Forces and potentials from energy bounds for ¹A₁, ³A₁ and ³B₂ in He₃H⁵⁺ (60° rhombus, R = 1.25 bohr)

Two electrons move in the continuum around fixed nuclei: He(1), He(2), H and He(3) go round a rhombus of side R, whose angle at He(1) is 60°, where R = 1.25. In atomic units Ĥ = h₁ + h₂ + 1/r₁₂, with h = −∇²/2 − 2/r_He(1) − 2/r_He(2) − 1/r_H − 2/r_He(3). Energies omit the nuclear repulsion, 2·2/1.25 + 3·4/1.25 + 2/2.165 ≈ 13.724. The point group is C2v, with He(1) at (0, 0, 0.93), He(2) at (0, 0.63, −0.15), H at (0, 0, −1.24) and He(3) at (0, −0.63, −0.15). In each of the sectors ¹A₁ (totally symmetric), ³A₁ and ³B₂ (transforming like y), the levels are E₀ ≤ E₁ ≤ …, with each multiplet counted once. What does an enclosure of E₀ prove about the exact state?

Bounds are rounded outwards (lower ones and ρ down, upper ones up), and the factor 2λ + 2c − s is rounded up. Relative widths come from the printed numbers.

Certified lower bounds on the levels of h include −6.699 (1a₁), −5.010 (1b₂), −4.994 (2a₁), −3.412 (3a₁), −2.855 (4a₁) and −2.686 (2b₂). Their sums bound the levels of Ĥ, as the repulsion is positive. Bazley's projection, 1/r₁₂ ≥ (Q r₁₂ Q)⁻¹ with Q spanned by the pairs of 37 orbitals, restores part of it:

sector | some low configurations without repulsion | Bazley's E₀ ≥ | Bazley's E₁ ≥
¹A₁ | (1a₁)² −13.398, 1a₁ 2a₁ −11.693, 1a₁ 3a₁ −10.111 | −12.337 | −10.661
³A₁ | 1a₁ 2a₁ −11.693, 1a₁ 3a₁ −10.111, 1a₁ 4a₁ −9.554 | −10.965 | −9.461
³B₂ | 1a₁ 1b₂ −11.709, 1b₂ 2a₁ −10.004, 1a₁ 2b₂ −9.385 | −10.954 | −9.281

A normalized ψ of K correlated Gaussians has λ = ⟨Ĥ⟩ and r = (Ĥ − λ)ψ. Even with half its kinetic energy, h is certified to stay above −8.8. So with T the electrons' kinetic energy and any s > 0, Ĥ + c ≥ (T + s)/2 for c = 17.6 + s/2. Given ρ ≤ E₁ and μ ≥ ⟨r|(Ĥ + c)⁻¹|r⟩, the weighted Temple inequality bounds λ − E₀ by ε = μ(ρ + c)/(ρ − λ). Where Bazley's bound on E₀ is closer, ε is the distance to that. The part χ of ψ orthogonal to the exact state lies above ρ and has ⟨χ|Ĥ − E₀|χ⟩ ≤ ε, so ‖χ‖² ≤ b = ε/(ρ − λ) and ⟨χ|T|χ⟩ ≤ τ = 2ε + (2λ + 2c − s)b. By hydrogen's inequality ⟨χ|1/r|χ⟩ ≤ ‖χ‖‖∇χ‖, its 1/r₁₂ is at most √(bτ), and its Σ1/r over both electrons twice that. For an operator A ≥ 0, √⟨A⟩ obeys the triangle inequality, so the exact mean lies between the two values (√⟨ψ|A|ψ⟩ ± √⟨χ|A|χ⟩)², once the larger is divided by 1 − b. Each step is rounded outwards, with μ covering the rounding of λ, and each ± has one more unit in its last digit for the rounding of the root before it.

¹A₁ has ρ = −10.661, s = 2 and c = 18.6. Some smaller bases give:

K | λ | μ | ε | b | τ | √(T in ψ) ± √τ | exact T
32 | −12.2842 | 0.00499 | 0.0245 | 0.0151 | 0.210 | 1.992 ± 0.460 | [2.3, 6.2]
64 | −12.28595 | 0.000755 | 0.00369 | 0.00228 | 0.0317 | 1.992 ± 0.180 | [3.2, 4.8]
128 | −12.286190 | 9.48×10⁻⁵ | 0.000464 | 0.000286 | 0.00397 | 1.9925 ± 0.0632 | [3.72, 4.23]

At K = 256 (96 s), λ = −12.2862204 and μ = 1.11×10⁻⁵. Rounding up, ε = 0.0000543, b = 0.0000543/1.6252204 = 3.35×10⁻⁵, τ = 2·0.0000543 + 10.63·3.35×10⁻⁵ = 0.000465 and √(bτ) = 0.000125.

A | mean in ψ | its root ± √(bound in χ) | exact mean | relative width
T | 3.97005 | 1.9925 ± 0.0217 | [3.88, 4.06] | 4.5%
1/r₁₂ | 1.02841 | 1.0141 ± 0.0113 | [1.005, 1.052] | 4.6%
Σ1/r_He(1) | 2.37023 | 1.5396 ± 0.0160 | [2.321, 2.420] | 4.2%
Σ1/r_He(2) | 2.75041 | 1.6584 ± 0.0160 | [2.69, 2.81] | 4.4%
Σ1/r_H | 1.54256 | 1.2420 ± 0.0160 | [1.503, 1.583] | 5.2%

³A₁ has ρ = −9.461, s = 5 and c = 20.1. Some smaller bases give:

K | λ | μ | ε | b | τ | √(T in ψ) ± √τ | exact T
32 | −10.9421 | 0.00443 | 0.0229 | 0.0155 | 0.253 | 2.239 ± 0.504 | [3.0, 7.7]
64 | −10.94389 | 0.000754 | 0.00541 | 0.00365 | 0.0595 | 2.240 ± 0.245 | [3.9, 6.2]
128 | −10.944170 | 9.30×10⁻⁵ | 0.000668 | 0.000451 | 0.00735 | 2.2396 ± 0.0859 | [4.63, 5.42]

At K = 256 (89 s), λ = −10.9442028 and μ = 1.35×10⁻⁵. Rounding up, ε = 0.0000969, b = 0.0000969/1.4832028 = 6.54×10⁻⁵, τ = 2·0.0000969 + 13.32·6.54×10⁻⁵ = 0.00107 and √(bτ) = 0.000265.

A | mean in ψ | its root ± √(bound in χ) | exact mean | relative width
T | 5.01589 | 2.2396 ± 0.0329 | [4.86, 5.17] | 6.2%
1/r₁₂ | 0.72232 | 0.8499 ± 0.0164 | [0.694, 0.751] | 7.9%
Σ1/r_He(1) | 2.91846 | 1.7084 ± 0.0232 | [2.83, 3.00] | 5.8%
Σ1/r_He(2) | 2.32058 | 1.5233 ± 0.0232 | [2.25, 2.40] | 6.5%
Σ1/r_H | 1.56318 | 1.2503 ± 0.0232 | [1.50, 1.63] | 8.3%

³B₂ has ρ = −9.281, s = 5 and c = 20.1. Some smaller bases give:

K | λ | μ | ε | b | τ | √(T in ψ) ± √τ | exact T
32 | −10.9337 | 0.00297 | 0.0195 | 0.0118 | 0.197 | 2.324 ± 0.445 | [3.5, 7.8]
64 | −10.93488 | 0.000414 | 0.00271 | 0.00164 | 0.0273 | 2.325 ± 0.167 | [4.6, 6.3]
128 | −10.935037 | 6.65×10⁻⁵ | 0.000435 | 0.000263 | 0.00438 | 2.3245 ± 0.0663 | [5.09, 5.72]

At K = 256 (100 s), λ = −10.9350600 and μ = 9.11×10⁻⁶. Rounding up, ε = 0.0000596, b = 0.0000596/1.6540600 = 3.61×10⁻⁵, τ = 2·0.0000596 + 13.33·3.61×10⁻⁵ = 0.000601 and √(bτ) = 0.000148.

A | mean in ψ | its root ± √(bound in χ) | exact mean | relative width
T | 5.40340 | 2.3245 ± 0.0247 | [5.28, 5.52] | 4.4%
1/r₁₂ | 0.74974 | 0.8659 ± 0.0123 | [0.728, 0.772] | 5.9%
Σ1/r_He(1) | 1.94484 | 1.3946 ± 0.0174 | [1.896, 1.994] | 5.0%
Σ1/r_He(2) | 2.92620 | 1.7106 ± 0.0174 | [2.86, 2.99] | 4.4%
Σ1/r_H | 1.49374 | 1.2222 ± 0.0174 | [1.451, 1.537] | 5.8%

The total energy E is E₀ ∈ [λ − ε, λ] plus the centres' own [13.7237, 13.7238]. The virial theorem gives the force on a uniform stretch, −R dE/dR = E + ⟨T⟩:

state | E | E + ⟨T⟩ | dE/dR | the frame tends to
¹A₁ | [1.4374, 1.4376] | [5.3174, 5.4976] | [−4.40, −4.25] | expand
³A₁ | [2.7794, 2.7796] | [7.6394, 7.9496] | [−6.36, −6.11] | expand
³B₂ | [2.7885, 2.7888] | [8.0685, 8.3088] | [−6.65, −6.45] | expand

The exact means are ordered (with overlapping ones in braces) as follows.
T: ¹A₁ < ³A₁ < ³B₂
1/r₁₂: {³A₁, ³B₂} < ¹A₁
Σ1/r_He(1): ³B₂ < ¹A₁ < ³A₁
Σ1/r_He(2): ³A₁ < ¹A₁ < ³B₂
Σ1/r_H: {³B₂, ³A₁, ¹A₁}